Certifying the spin gap of a six-site cluster with eight bonds in the attractive Hubbard model

The six sites have one orbital each, and the eight bonds are 1–2–3–4, 1–3, 2–4, 2–5, 3–5 and 3–6. The Hamiltonian is H = −t Σ hᵢⱼ + U Σ nᵢ↑nᵢ↓, where hᵢⱼ = Σσ (c†ᵢσ cⱼσ + h.c.) hops along a bond. Here t = 1 and U = −2, so energies are in units of t.

For seven electrons in this finite lattice model, E(S) is the lowest energy with total spin S. Which spin lies lowest, and by how much?

Bounds are rounded outwards (lower ones down, upper ones up). Gaps and percentages come from the rounded numbers.

The one-electron levels are −3.102, −0.344, 0 (twice), 1.323 and 2.123, so seven free electrons leave an open shell, with three in the two orbitals at 0. That level is spanned by |1⟩ − |4⟩ and |1⟩ − |5⟩.

S | multiplets | free electrons | E(S) ≤ (numerical eigenvector)
1/2 | 210 | −6.89 | −11.444
3/2 | 84 | −5.57 | −9.135
5/2 | 6 | −3.10 | −5.102

The trial states suggest Δ = E(3/2) − E(1/2) ≈ 2.309, but a positive lower bound on Δ needs a lower bound on E(3/2) above −11.444. We minimize ⟨H⟩ over moments for which ⟨A†B⟩ is a positive semidefinite matrix, and verify the dual solution in interval arithmetic. The sector enters as ⟨A†Z⟩ = 0 for Z = Σnᵢ − 7 and the total Sᶻ − S and S⁺, which annihilate a multiplet's top state. Operators that lead to an impossible sector are set to annihilate the state. Moments are averaged over the six permutations of the sites that preserve H. Rung 0 draws A and B from 1, cᵢσ, nᵢ, nᵢ↑nᵢ↓, cᵢ↑cᵢ↓ and the spins Sᵢ, and each later rung adds a family, all together with adjoints, spin-rotated images and i ↔ j.

rung | added | moments | seconds | E(1/2) ≥ | E(3/2) ≥ | Δ ≥ | Δ ≤
0 | – | 100 and 100 | 0.07 | −12.893 | −9.570 | 1.874 | 3.758
1 | nᵢ↓cᵢ↑ on the 6 sites | 140 and 140 | 0.08 | −11.629 | −9.223 | 2.221 | 2.494
2 | c†ⱼ↓cᵢ↑cᵢ↓ on the 8 bonds | 266 and 266 | 0.2 | −11.545 | −9.179 | 2.265 | 2.410
3 | nᵢcⱼ↑ on the 8 bonds | 408 and 408 | 0.4 | −11.493 | −9.140 | 2.304 | 2.358
4 | c†ᵢσ cⱼσ′ and cᵢσ cⱼσ′ on the 8 bonds | 506 and 506 | 1.1 | −11.476 | −9.137 | 2.307 | 2.341
5 | c†ₖ↓cᵢ↑cᵢ↓ on the 7 pairs i, k two bonds apart | 648 and 648 | 1.7 | −11.466 | −9.136 | 2.308 | 2.331

Rung 0 is the first to prove Δ > 0, and the last bracket is 1.0% as wide as the expected gap. For the other spins, a certified diagonalization gives E(5/2) ≥ −5.103. So the ground state is a doublet, and these bounds put every other spin at least 2.308 higher. Here the sectors are small enough for verified Cholesky factorizations of H − E. With the numerical eigenvectors they give −11.4450 ≤ E(1/2) ≤ −11.4449 and −9.1353 ≤ E(3/2) ≤ −9.1352, so 2.3096 ≤ Δ ≤ 2.3098. The differences of each rung's two lower bounds, 2.406, 2.366, 2.353, 2.339 and 2.330 from rung 1 on, are only estimates. At rung 5, a rotation-invariant mixture with only ⟨S²⟩ ≥ 15/4 has 317 moments and gives E(3/2) ≥ −10.892, a loss of 1.756. Keeping Sᶻ = 3/2 but dropping the condition on S⁺ gives −9.136, with no loss at these digits.

Some uncertified moments at rung 5, beside the symmetry-averaged trial states', are:

moment | S = 1/2, optimum | S = 1/2, trial | S = 3/2, optimum | S = 3/2, trial
⟨Sᶻ₁⟩ | 0.146 | 0.147 | 0.328 | 0.328
⟨Sᶻ₂⟩ | 0.036 | 0.035 | 0.238 | 0.238
⟨Sᶻ₃⟩ | 0.016 | 0.016 | 0.199 | 0.199
⟨Sᶻ₆⟩ | 0.011 | 0.007 | 0.080 | 0.079
⟨h₁₂⟩ | 0.843 | 0.847 | 0.785 | 0.785
⟨h₁₃⟩ | 0.665 | 0.665 | 0.742 | 0.742
⟨h₂₃⟩ | 0.894 | 0.897 | 0.072 | 0.072
⟨h₃₆⟩ | 1.110 | 1.108 | 0.797 | 0.796
electrons per orbital at −3.102 | 1.976 | 1.975 | 1.986 | 1.986
electrons per orbital at −0.344 | 1.923 | 1.934 | 1.984 | 1.985
electrons per orbital at 0.000 | 1.473 | 1.473 | 1.000 | 1.000
electrons per orbital at 1.323 | 0.075 | 0.071 | 0.985 | 0.985
electrons per orbital at 2.123 | 0.079 | 0.074 | 0.043 | 0.043

For other values of U the first rungs give these lower bounds on Δ.

U | E(1/2) ≤ | E(3/2) ≤ | difference | rung 1 | rung 2 | rung 3 | rung 4 | rung 5
−8 | −27.797 | −20.634 | 7.163 | 6.841 | 7.013 | 7.141 | 7.155 | 7.157
1 | −4.941 | −3.921 | 1.020 | 0.954 | 0.989 | 1.012 | 1.018 | 1.018
2 | −3.233 | −2.416 | 0.817 | 0.561 | 0.670 | 0.762 | 0.802 | 0.810
4 | −0.379 | 0.155 | 0.534 | −0.006 | 0.152 | 0.336 | 0.437 | 0.471
8 | 4.305 | 4.534 | 0.229 | −0.480 | −0.339 | 0.000 | 0.109 | 0.145
16 | 12.699 | 12.723 | 0.024 | −0.727 | −0.636 | −0.138 | −0.063 | −0.042